14 repelling beads joined by 36 springs into a bipyramid over a 12-gon

Classical beads a to n move in three dimensions. Each of the springs ab, al, am, an, bc, bm, bn, cd, cm, cn, de, dm, dn, ef, em, en, fg, fm, fn, gh, gm, gn, hi, hm, hn, ij, im, in, jk, jm, jn, kl, km, kn, lm, ln has the energy r²/2, and each of the 91 pairs of beads adds 1/r, r being their distance. Springs can cross. Enclose the lowest energy E₀.

Bounds are rounded outwards (lower ones down, upper ones up), the best c down, and energies in other dimensions up. Unless stated otherwise, gaps come from the printed bounds.

For any w > 0, 1/r ≥ m(w) − wr²/2 with m = (3/2)w^(1/3), and equality at w = 1/r³. Giving each pair a weight w leaves Σ m(w) plus a quadratic form in the positions, with the matrix Ω = L − L(w), where L is the springs' graph Laplacian and L(w) that of the weights. So Ω ⪰ 0 proves E₀ ≥ Σ m(w).

Equal weights. The degrees are 4, 4, 4, 4, 4, 4, 4, 4, 4, 4, 4, 4, 12, 12, and det(λ − L) = λ(λ − 3)²(λ − 4)²(λ − 5)²(λ − 6)(λ − 12)(λ − 14)(λ² − 8λ + 13)². Its lowest nonzero root, 2.2679, must cover the eigenvalue 14w of L(w), so w = 0.1619 (rounded down) and E₀ ≥ 74.39.

Paths. There are 36, 55 pairs at graph distances D = 1, 2. Try w = c/D³. By Cauchy–Schwarz a pair's r² is at most D times the sum of r² along a shortest path, so it loads each spring there by c/D², shared equally among such paths. The loads, divided by c, are
am an bm bn cm cn dm dn em en fm fn gm gn hm hn im in jm jn km kn lm ln: 1 + (17/4)/4 = 2.0625
ab al bc cd de ef fg gh hi ij jk kl: 1 + (2/3)/4 = 1.1667
Loads up to 1 keep Ω ⪰ 0, so c ≈ 0.4848. The unrounded c gives m ≈ 1.1784, 0.5892 and E₀ ≥ 74.82. Testing Ω directly allows c = 0.6073, for 80.66.

Free weights. E is convex in the Gram matrix of the beads, so its minimum in 13 dimensions is easy to find, and its unrounded distances give the best w, here rounded down.
pairs | D | r | w | m | r in 3D
ab al bc cd de ef fg gh hi ij jk kl | 1 | 1.017 | 0.95 | 1.4746 | 0.97
am an bm bn cm cn dm dn em en fm fn gm gn hm hn im in jm jn km kn lm ln | 1 | 1.361 | 0.396 | 1.1015 | 1.18–1.59
ac ak bd bl ce df eg fh gi hj ik jl | 2 | 1.794 | 0.173 | 0.8358 | 1.65–1.75
ad aj be bk cf cl dg eh fi gj hk il | 2 | 2.198 | 0.0941 | 0.6823 | 2.03–2.38
ae ai bf bj cg ck dh dl ei fj gk hl | 2 | 2.261 | 0.0865 | 0.6634 | 1.91–2.49
af ah bg bi ch cj di dk ej el fk gl | 2 | 2.149 | 0.1 | 0.6962 | 2.14–2.70
ag bh ci dj ek fl | 2 | 2.077 | 0.111 | 0.7209 | 1.90–2.53
mn | 2 | 0.651 | 3.62 | 2.3032 | 0.57
Ω has the diagonal 0.29, 0.29, 0.29, 0.29, 0.29, 0.29, 0.29, 0.29, 0.29, 0.29, 0.29, 0.29, 3.628, 3.628, and exact elimination finds only the positive pivots 0.290, 0.281, 0.185, 0.09, 0.04, 0.04, 0.04, 0.04, 0.03, 0.02, 0.01, 0.009, 0.004. So E₀ ≥ 85.29. Weights of 14 digits (0.02 s) give 85.34, and with the best of 150 descents in 3D,
85.34 ≤ E₀ ≤ 86.21.

Relative to the upper bound, the gap is 14% with equal weights, 13% with paths, 6.4% with the best c and 1.0% with free weights. The relaxed optimum spans 7 dimensions (numerically), with Σx² = 6.21, 6.21, 4.01, 4.01, 0.264, 0.264, 0.212 along its principal axes. The trial has Σx² = 8.20, 8.20, 5.87. Of the gap, from unrounded values, 0.6% is the quadratic form Ω, and the tangents lose 99.4%, led by the rows of am (33.7%), af (18.3%) and ag (15.3%). The best energies found in 1D (123.79) and in 2D (89.24) obey the same bound.